Cluster expansion of a lattice gas on the pyrochlore lattice: how to share the energy among clusters

The infinite pyrochlore lattice has sites (0,0,0), (1,1,0), (1,0,1), (0,1,1), repeated with periods (2,2,0), (2,0,2) and (0,2,2), with metric R² = x² + y² + z². Each site has an occupation n = 0 or 1, and H = Σ V nᵢnⱼ + Σ W nᵢnⱼnₖ + Σ Y nᵢnⱼnₖnₗ − Σ μ nᵢ, counting each pair once, with couplings labelled by symmetry class. W₁ acts on every image of the equilateral triangle (0,0,0), (1,1,0), (1,0,1) (2 per site). W₂ acts on every image of the triangle (−1,−1,0), (0,0,0), (1,0,1) (6 per site). W₃ acts on every image of the straight row (0,0,0), (1,1,0), (2,2,0) (3 per site). Y acts on every image of the regular tetrahedron (0,0,0), (1,1,0), (1,0,1), (0,1,1) (1/2 per site).

class | R² | example | pairs per site
1 | 2 | (0,0,0) to (1,1,0) | 3
2 | 6 | (0,0,0) to (2,−1,1) | 6
3′ | 8 | (0,0,0) to (2,2,0), a site at its midpoint | 3

Bound the ground-state energy per site, E₀, for (V₁, V₂, V₃′, W₁, W₂, W₃, Y, μ) = (4, 2, 2, −2, −2, 1, −1, 9), (5, 2, 1, 2, 1, −1, 1, 18) and (6, 2, 2, −1, −1, 1, 3, 37).

With spatial averages θ = ⟨n⟩, P = ⟨nᵢnⱼ⟩, T = ⟨nᵢnⱼnₖ⟩ and U = ⟨nᵢnⱼnₖnₗ⟩, the energy per site is E = 3V₁P₁ + 6V₂P₂ + 3V₃′P₃′ + 2W₁T₁ + 6W₂T₂ + 3W₃T₃ + (1/2)YU − μθ. If a cluster's energy ε averages to E over its symmetry images, then E₀ ≥ min ε. Equal shares divide each coefficient by the number of such terms in the cluster. Optimized shares, from a linear program, move weight between terms that are congruent under the lattice's symmetries. Consistent marginals also allow differences of congruent products that are not in H, which average to zero too. Every bound is checked exactly on all states. The clusters need not be nested, and a site's letter also stands for its value.

sites | cluster | terms in θ, P₁, P₂, P₃′, T₁, T₂, T₃, U | states up to symmetry
7 | a (2,1,−1), b (1,2,−1), c (0,0,0), d (1,1,0), e (2,2,0), f (1,0,1), g (0,1,1) | 7, 12, 6, 3, 8, 6, 3, 2 | 26
8 | a (−1,−1,0), b (0,0,0), c (1,1,0), d (2,2,0), e (2,−1,1), f (1,0,1), g (0,1,1), k (−1,2,1) | 8, 10, 8, 4, 4, 8, 4, 1 | 55
10 | a (2,1,−1), b (1,2,−1), c (0,0,0), d (1,1,0), e (2,2,0), f (2,−1,1), g (1,0,1), k (0,1,1), l (1,−1,2), m (2,0,2) | 10, 18, 12, 6, 12, 12, 6, 3 | 312
13 | a (0,−2,−2), b (−2,0,−2), c (0,−1,−1), d (−1,0,−1), e (−2,−2,0), f (−1,−1,0), g (0,0,0), k (1,1,0), l (2,2,0), m (1,0,1), o (0,1,1), p (2,0,2), r (0,2,2) | 13, 18, 18, 9, 8, 18, 9, 2 | 860

The 7-site cluster can be checked by hand. The table below lists its states up to symmetry, with their sums of the terms in θ, P₁, P₂, P₃′, T₁, T₂, T₃, U, and their energies.
For (4, 2, 2, −2, −2, 1, −1, 9), equal shares for (θ, P₁, P₂, P₃′, T₁, T₂, T₃, U) are (−9/7, 1, 2, 2, −1/2, −2, 1, −1/4), which gives ε₁ ≥ −13/7. Adding −(2/21)(ab + ae + be + cf + cg + fg) + (2/21)(ad + bd + cd + de + df + dg), which averages to 0, gives ε₁′ ≥ −5/3.
For (5, 2, 1, 2, 1, −1, 1, 18), equal shares are (−18/7, 5/4, 2, 1, 1/2, 1, −1, 1/4), which gives ε₂ ≥ −73/14. Adding −(2/21)(a + b + c + e + f + g) + (4/7)d − (1/4)(ab + ae + be + cf + cg + fg) + (1/4)(ad + bd + cd + de + df + dg) − (1/18)(abd + ade + bde + cdf + cdg + dfg) + (1/6)(abe + cfg), which averages to 0, gives ε₂′ ≥ −13/3.
For (6, 2, 2, −1, −1, 1, 3, 37), equal shares are (−37/7, 3/2, 2, 2, −1/4, −1, 1, 3/4), which gives ε₃ ≥ −375/28. Adding −(157/308)(a + b + c + e + f + g) + (471/154)d − (7/22)(abd + ade + bde + cdf + cdg + dfg) + (21/22)(abe + cfg), which averages to 0, gives ε₃′ ≥ −134/11.

abcdefg | sums of its terms | 28ε₁ | 84ε₁′ | 28ε₂ | 36ε₂′ | 28ε₃ | 44ε₃′
0000000 | 0, 0, 0, 0, 0, 0, 0, 0 | 0 | 0 | 0 | 0 | 0 | 0
0000001 | 1, 0, 0, 0, 0, 0, 0, 0 | −36 | −108 | −72 | −96 | −148 | −255
0000011 | 2, 1, 0, 0, 0, 0, 0, 0 | −44 | −140 | −109 | −156 | −254 | −444
0000101 | 2, 0, 1, 0, 0, 0, 0, 0 | −16 | −48 | −88 | −120 | −240 | −422
0000111 | 3, 1, 2, 0, 0, 0, 0, 0 | 32 | 88 | −69 | −108 | −290 | −523
0001000 | 1, 0, 0, 0, 0, 0, 0, 0 | −36 | −108 | −72 | −72 | −148 | −98
0001001 | 2, 1, 0, 0, 0, 0, 0, 0 | −44 | −124 | −109 | −114 | −254 | −287
0001011 | 3, 3, 0, 0, 1, 0, 0, 0 | −38 | −106 | −97 | −104 | −325 | −435
0001101 | 3, 2, 1, 0, 0, 1, 0, 0 | −52 | −140 | −62 | −48 | −332 | −432
0001111 | 4, 4, 2, 0, 1, 2, 0, 0 | −46 | −122 | 34 | 70 | −375 | −536
0010011 | 3, 3, 0, 0, 1, 0, 0, 0 | −38 | −138 | −97 | −156 | −325 | −536
0010100 | 2, 0, 0, 1, 0, 0, 0, 0 | −16 | −48 | −116 | −156 | −240 | −422
0010101 | 3, 1, 1, 1, 0, 0, 0, 0 | 32 | 88 | −97 | −144 | −290 | −523
0010111 | 4, 3, 2, 1, 1, 0, 0, 0 | 94 | 258 | −29 | −72 | −305 | −527
0011011 | 4, 6, 0, 0, 4, 0, 0, 1 | −39 | −117 | −15 | −9 | −347 | −478
0011100 | 3, 2, 0, 1, 0, 0, 1, 0 | 32 | 112 | −146 | −156 | −276 | −344
0011101 | 4, 4, 1, 1, 1, 1, 1, 0 | 38 | 130 | −50 | −38 | −319 | −448
0011111 | 5, 7, 2, 1, 4, 2, 1, 1 | 37 | 119 | 116 | 165 | −313 | −447
0100111 | 4, 2, 3, 1, 0, 0, 0, 0 | 136 | 392 | −22 | −60 | −284 | −536
0101111 | 5, 6, 3, 1, 2, 3, 1, 0 | 44 | 148 | 130 | 188 | −334 | −508
0110110 | 4, 2, 2, 2, 0, 0, 0, 0 | 136 | 392 | −50 | −96 | −284 | −536
0110111 | 5, 4, 4, 2, 1, 0, 0, 0 | 254 | 730 | 74 | 48 | −243 | −452
0111110 | 5, 6, 2, 2, 2, 2, 2, 0 | 128 | 400 | 46 | 80 | −278 | −420
0111111 | 6, 9, 4, 2, 5, 4, 2, 1 | 127 | 389 | 296 | 391 | −244 | −375
1110111 | 6, 6, 6, 3, 2, 0, 0, 0 | 428 | 1236 | 226 | 228 | −146 | −280
1111111 | 7, 12, 6, 3, 8, 6, 3, 2 | 210 | 630 | 546 | 702 | −126 | −198

For (4, 2, 2, −2, −2, 1, −1, 9), take particles only at (2,0,−2), (3,1,−2), (0,2,−2), (1,3,−2), (0,0,0), (−2,2,0), (3,3,0), (1,5,0), (0,1,1), (−1,2,1), (2,3,1), (1,4,1), (1,−2,3), (0,−1,3), (3,0,3), (2,1,3), with periods (4,4,0), (4,−4,0), (2,0,6) (48-site cell, space group C2/c). Its moments (θ, P₁, P₂, P₃′, T₁, T₂, T₃, U) are (1/3, 1/9, 1/18, 0, 0, 1/18, 0, 0), so E₀ ≤ −5/3. The table gives a lowest state of each cluster under equal shares, and its lower bounds. Gaps, in brackets, are relative to the ordering energy (a uniformly random configuration’s energy minus this one’s), 43/32 + 5/3 = 289/96. Consistent marginals gain nothing over optimized shares on these clusters.

sites | lowest state | equal | optimized
7 | 0001101 | −13/7 (6.3%) | −5/3
8 | 10011001 | −9/2 (94%) | −15/8 (6.9%)
10 | 0100100011 | −34/15 (20%) | −5/3
13 | 1100100010011 | −54/13 (83%) | −5/3

So E₀ = −5/3. On 7 sites equal shares pick 0001101, which, averaged over the cluster's symmetries, gives ⟨ad⟩ = 1/3 but ⟨ab⟩ = 0, although these are congruent.

For (5, 2, 1, 2, 1, −1, 1, 18), take particles only where z ≡ 0 mod 3 (12-site cell, space group I4₁/amd). Its moments are (1/3, 1/9, 0, 1/9, 0, 0, 1/9, 0), so E₀ ≤ −13/3. Gaps, in brackets, are relative to the ordering energy, −19/32 + 13/3 = 359/96. Consistent marginals gain nothing over optimized shares on these clusters.

sites | lowest state | equal | optimized
7 | 0011100 | −73/14 (24%) | −13/3
8 | 10011001 | −9 (125%) | −39/8 (14%)
10 | 0100100011 | −83/15 (32%) | −13/3
13 | 1100100010011 | −108/13 (106%) | −13/3

So E₀ = −13/3.

For (6, 2, 2, −1, −1, 1, 3, 37), take vacancies only at (0,0,0), (1,1,0), (−1,3,0), (1,0,1), (0,1,1), (3,2,1), (2,3,1), (3,1,2), (1,3,2), (0,−1,3), (−1,0,3), (2,1,3), (1,2,3), (0,0,4), with periods (4,4,0), (4,0,4), (0,4,4) (32-site cell, space group R-3m). Its moments are (9/16, 5/16, 5/16, 1/8, 1/8, 7/32, 1/16, 0), so E₀ ≤ −193/16. Gaps, in brackets, are relative to the ordering energy, −321/32 + 193/16 = 65/32. Consistent marginals gain nothing over optimized shares on these clusters.

sites | lowest state | equal | optimized
7 | 0001111 | −375/28 (65%) | −134/11 (5.9%)
8 | 10011001 | −37/2 (317%) | −290/23 (27%)
10 | 1100110011 | −248/15 (220%) | −134/11 (5.9%)
13 | 1100100111111 | −929/52 (286%) | −134/11 (5.9%)

So −134/11 ≤ E₀ ≤ −193/16. On 7 sites equal shares pick 0001111, which gives ⟨d⟩ = 1 but ⟨a⟩ = 1/2.

The linear programs for the two largest clusters took 0.2 s on 10 sites and 0.3 s on 13 sites.